BH₄⁸⁺ as a bow tie, lowest π state: a two-sided bound from Temple's inequality, with the next level bounded by Sturmians

An electron moves around these fixed nuclei, with positions (x, y, z) in bohr:
  1: charge 5 at (0, 0, 0)
  2: charge 1 at (0.609, 0.28, 0)
  3: charge 1 at (0.609, −0.28, 0)
  4: charge 1 at (−0.609, 0.28, 0)
  5: charge 1 at (−0.609, −0.28, 0)
E is the lowest level that is odd in z. In atomic units, without the constant repulsion between the nuclei, H = −∇²/2 + V, where V is the sum over the nuclei of −(charge)/(distance from the nucleus). The lowest such state is χ = z times a positive function, as it has no nodes beyond those that its symmetry forces. Since ∇²χ = 0, ∇²(χf) = χΔf, where Δf = ∇²f + 2∇χ·∇f/χ.
A variational calculation with many Gaussians gives E ≈ −7.3465 (computed). It guides the search, but the proof does not rely on it. The task is to bound E from both sides, without a basis set. Proved bounds are rounded outwards at each step, and the window comes from the printed bounds.

Let E₁ be the next level among states that are odd in z and even in x and y, as the lowest one is. On these states (H − E)(H − E₁) ≥ 0, as no level lies between. For a trial state with mean ⟨H⟩ < E₁ and variance σ² = ⟨H²⟩ − ⟨H⟩², that gives
  ⟨H⟩ − σ²/(E₁ − ⟨H⟩) ≤ E ≤ ⟨H⟩ (Temple's inequality).
E₁ may be replaced by a proved lower bound that is still above ⟨H⟩, but not by a variational estimate, which is too high. So first bound E₁ from below.

Let T = (k² − ∇²)/2. By the Birman–Schwinger principle, H has as many levels below −k²/2 as −kT⁻¹V has eigenvalues above k. For one nucleus of charge Z, that operator's eigenvalues are Z/n, and its eigenfunctions are the Sturmians of shell n, which are hydrogen-like orbitals that all have the exponent k. Keep the shells n ≤ N on each nucleus, and raise its other eigenvalues to Z/(N + 1). In the inner product ⟨f|T|g⟩, that gives
  −kT⁻¹V ≤ C + F,
where the number C is the sum of Z/(N + 1) over the nuclei, and F is the sum of Z(1/n − 1/(N + 1)) times the projection on each shell that is kept. F has finite rank, so its eigenvalues are those of a small matrix of the Sturmians' overlaps. These are polynomials times exponentials, such as (1 + kR) exp(−kR) for two 1s Sturmians a distance R apart. If C plus F's second largest eigenvalue on these states is at most k, then E₁ ≥ −k²/2. Each step tries one more shell on each group of nuclei, up to N = 3, and keeps the best if it gains enough. Here are the smallest such k, rounded up, as shells are added, where N is listed for the groups of nuclei {1} and {2, 3, 4, 5}:
  N | size of the matrix | C | k | F's two largest eigenvalues | −k²/2, rounded down
  2, 2 | 2 | 3.000 | 3.1 | 1.075, 0.099 | −4.9
  3, 2 | 3 | 2.583 | 3.05 | 1.494, 0.460 | −4.7
  2, 3 | 5 | 2.667 | 2.86 | 1.381, 0.191 | −4.1 (kept)
One more step, not shown, raises the bound by less than 5% of its distance from the computed E, so it is not kept. At k = 2.86, the condition was verified in interval arithmetic, which proves E₁ ≥ −4.1.

Terms that are alike share a coefficient, and are written as sums:
  Σ is over all the nuclei
  Σ_A is over nucleus 1
  Σ_B is over nuclei 2, 3, 4 and 5
  Σ_K is over the pairs (2, 3) and (4, 5), 0.56 apart
  Σ_L is over the pairs (1, 2), (1, 3), (1, 4) and (1, 5), 0.67 apart
  Σ_T is over the triples (1, 2, 3) and (1, 4, 5)
Inside a sum, a, b and d are the electron's distances from the first, second and third nucleus. So |∇a| = 1 and Δa = 4/a, and c = ∇a·∇b is the cosine of the angle between the directions to the two nuclei. Also r² = x² + y² + z².

Now take ψ = χP, with P a combination of Slater-like functions, so that Hψ = χ(VP − ΔP/2). The variance is the mean square of Hψ/ψ − ⟨H⟩, the deviation of the local energy. The tables of regions show where that is large, but do not steer the search. Each round scans a fixed list of functions, with exponents and constants sized from the variational calculation, skipping any that are nearly combinations of those in use. Of the candidates that do not raise ⟨H⟩ too far, it keeps the one that gives the least σ². The others shown are sampled afterwards, favouring a low σ² or ⟨H⟩ but leaving out near-ties with the one kept. These rounds are only computed, and the last state is then treated rigorously.

Using the computed E, draw an exponent at random near 0.9√(−2E), and round it. Start with equal orbitals on all the nuclei, P = Σ(exp(−3.6a)).
Then ⟨H⟩ ≈ −6.47 and σ² ≈ 12. Temple's correction is about 12/2.4 ≈ 5.0.

Round 1. The variance comes from these regions:
  region | probability | share of σ² | mean deviation there
  within 0.2 of nucleus 1 | under 0.5% | 1% | −5
  within 0.2 of nucleus 2, 3, 4 or 5 | 1% | 36% | 19
  in between | 86% | 62% | −0.1
  over 1 from every nucleus | 13% | 1% | −0.8
Some of the candidates have these Laplacians:
  f = Σ_L(exp(−3.6a − 1.8b)), Δf = Σ_L((−14.4/a − 7.2/b + 3.24(5 + 4c)) exp(−3.6a − 1.8b)).
  f = Σ_K(exp(−1.8a − 1.8b)), Δf = Σ_K((−7.2/a − 7.2/b + 6.48(1 + c)) exp(−1.8a − 1.8b)).
  f = Σ_L(a exp(−3.6b)), Δf = Σ_L((4/a − 14.4a/b + 12.96a − 7.2c) exp(−3.6b)).
  f = Σ_B(exp(−3.6a)/(2 + a)), Δf = Σ_B((−14.4/(a(2 + a)) + 12.96/(2 + a) − 4/(a(2 + a)²) + 7.2/(2 + a)² + 2/(2 + a)³) exp(−3.6a)).
  f = Σ_L(exp(−2.88a − 0.72b)), Δf = Σ_L((−11.52/a − 2.88/b + 0.5184(17 + 8c)) exp(−2.88a − 0.72b)).
With the coefficients that minimize σ² for each of the 89 candidates, the results include:
  function | its coefficient | ⟨H⟩ | σ²
  Σ_L(exp(−3.6a − 1.8b)) | 3.6 | −6.926 | 6.86
  Σ_K(exp(−1.8a − 1.8b)) | no gain (meaning under about 1%)
  Σ_L(a exp(−3.6b)) | −0.56 | −6.758 | 10.7
  Σ_B(exp(−3.6a)/(2 + a)) | −1.9 | −7.192 | 1.17
  Σ_L(exp(−2.88a − 0.72b)) | 9.8 | −7.333 | 0.280
Keep Σ_L(exp(−2.88a − 0.72b)). Rounded, P = Σ(exp(−3.6a)) + 10 Σ_L(exp(−2.88a − 0.72b)).
Then ⟨H⟩ ≈ −7.333 and σ² ≈ 0.28. Temple's correction is about 0.28/3.2 ≈ 0.088.

Round 2. The variance comes from these regions:
  region | probability | share of σ² | mean deviation there
  within 0.2 of nucleus 1 | 1% | 46% | 3.3
  within 0.2 of nucleus 2, 3, 4 or 5 | under 0.5% | 6% | 2.0
  in between | 88% | 47% | −0.03
  over 1 from every nucleus | 11% | 1% | −0.11
Some of the candidates have these Laplacians:
  f = Σ_A(exp(−3.6a)), Δf = Σ_A((12.96 − 14.4/a) exp(−3.6a)).
  f = exp(−6√(0.5 + r²)), Δf = (36r²/(0.5 + r²) + 6r²/((0.5 + r²)√(0.5 + r²)) − 30/√(0.5 + r²)) exp(−6√(0.5 + r²)).
  f = Σ_A(exp(−10a)), Δf = Σ_A((100 − 40/a) exp(−10a)).
  f = Σ_L(ab exp(−3a − 3b)), Δf = Σ_L((4a/b + 4b/a − 6a(3 + c) − 6b(3 + c) + 2c + 18ab(1 + c)) exp(−3a − 3b)).
  f = Σ_L(exp(−3.6a)/(2 + b)), Δf = Σ_L((−14.4/(a(2 + b)) + 12.96/(2 + b) − 4/(b(2 + b)²) + 7.2c/(2 + b)² + 2/(2 + b)³) exp(−3.6a)).
With the coefficients that minimize σ² for each of the 88 candidates, the results include:
  function | its coefficient | ⟨H⟩ | σ²
  Σ_A(exp(−3.6a)) | −55 | −7.3441 | 0.0385
  exp(−6√(0.5 + r²)) | 130 | −7.3263 | 0.202
  Σ_A(exp(−10a)) | −3.9 | −7.3372 | 0.148
  Σ_T((a + b + d) exp(−1.2a − 1.2b − 1.2d)) | 4.4 | −7.3343 | 0.121
  Σ_L(ab exp(−3a − 3b)) | 33 | −7.3431 | 0.0273
  Σ_L(exp(−3.6a)/(2 + b)) | −25 | −7.3457 | 0.00972
Keep Σ_L(exp(−3.6a)/(2 + b)). Rounded, P = Σ(exp(−3.6a)) + 37 Σ_L(exp(−2.88a − 0.72b)) − 25.5 Σ_L(exp(−3.6a)/(2 + b)).
Then ⟨H⟩ ≈ −7.3457 and σ² ≈ 0.0098. Temple's correction is about 0.0098/3.2 ≈ 0.0031.

Round 3. The variance comes from these regions:
  region | probability | share of σ² | mean deviation there
  within 0.2 of nucleus 1 | 1% | 13% | −0.12
  within 0.2 of nucleus 2, 3, 4 or 5 | under 0.5% | 5% | 0.30
  in between | 87% | 61% | −0.02
  over 1 from every nucleus | 12% | 21% | 0.11
Some of the candidates have these Laplacians:
  f = x² exp(−3.6√(1 + r²))/(1 + r²), Δf = (2/(1 + r²) − 32.4x²/((1 + r²)√(1 + r²)) − 18x²/(1 + r²)² + 12.96r²x²/(1 + r²)² + 18r²x²/((1 + r²)²√(1 + r²)) + 8r²x²/(1 + r²)³) exp(−3.6√(1 + r²)).
  f = y² exp(−3.6√(0.5 + r²))/(0.5 + r²), Δf = (2/(0.5 + r²) − 32.4y²/((0.5 + r²)√(0.5 + r²)) − 18y²/(0.5 + r²)² + 12.96r²y²/(0.5 + r²)² + 18r²y²/((0.5 + r²)²√(0.5 + r²)) + 8r²y²/(0.5 + r²)³) exp(−3.6√(0.5 + r²)).
  f = Σ_K((a − b) exp(−3.6a) + (b − a) exp(−3.6b)), Δf = Σ_K((4/a − 14.4(a − b)/a − 4/b + 7.2(c − 1) + 12.96(a − b)) exp(−3.6a) + (−4/a + 4/b − 14.4(b − a)/b + 7.2(c − 1) + 12.96(b − a)) exp(−3.6b)).
  f = Σ_L((a² − b²) exp(−10a)), Δf = Σ_L((−80a + 40b²/a + 100a² − 100b² + 40bc) exp(−10a)).
With the coefficients that minimize σ² for each of the 86 candidates, the results include:
  function | its coefficient | ⟨H⟩ | σ²
  x² exp(−3.6√(1 + r²))/(1 + r²) | 12 | −7.34570 | 0.00958
  Σ_A(exp(−10a)) | 2.0 | −7.34555 | 0.00730
  y² exp(−3.6√(0.5 + r²))/(0.5 + r²) | no gain
  Σ_K((a − b) exp(−3.6a) + (b − a) exp(−3.6b)) | 0.51 | −7.34577 | 0.00835
  Σ_L(ab exp(−3a − 3b)) | 16 | −7.34624 | 0.00519
  Σ_L((a² − b²) exp(−10a)) | −1.1 | −7.34555 | 0.00730
  Σ_T(abd exp(−1.2a − 1.2b − 1.2d)) | −0.78 | −7.34625 | 0.00781
Keep Σ_L(ab exp(−3a − 3b)). Rounded, P = Σ(exp(−3.6a)) + 27 Σ_L(exp(−2.88a − 0.72b)) − 15 Σ_L(exp(−3.6a)/(2 + b)) + 16 Σ_L(ab exp(−3a − 3b)).
Then ⟨H⟩ ≈ −7.3462 and σ² ≈ 0.0052. Temple's correction is about 0.0052/3.2 ≈ 0.0016.
One more round finds a smaller σ², but it is below the search's preset floor on σ², so that state is not kept, and the search stops.

For the last state kept, integration with interval arithmetic on boxes, with separate bounds at the nuclei and far away, gives −7.34628 ≤ ⟨H⟩ ≤ −7.34617 and σ² ≤ 0.00524. Temple's correction is at most 0.00524/3.24 ≤ 0.00162, which proves −7.34790 ≤ E ≤ −7.34617, a window of 0.0017.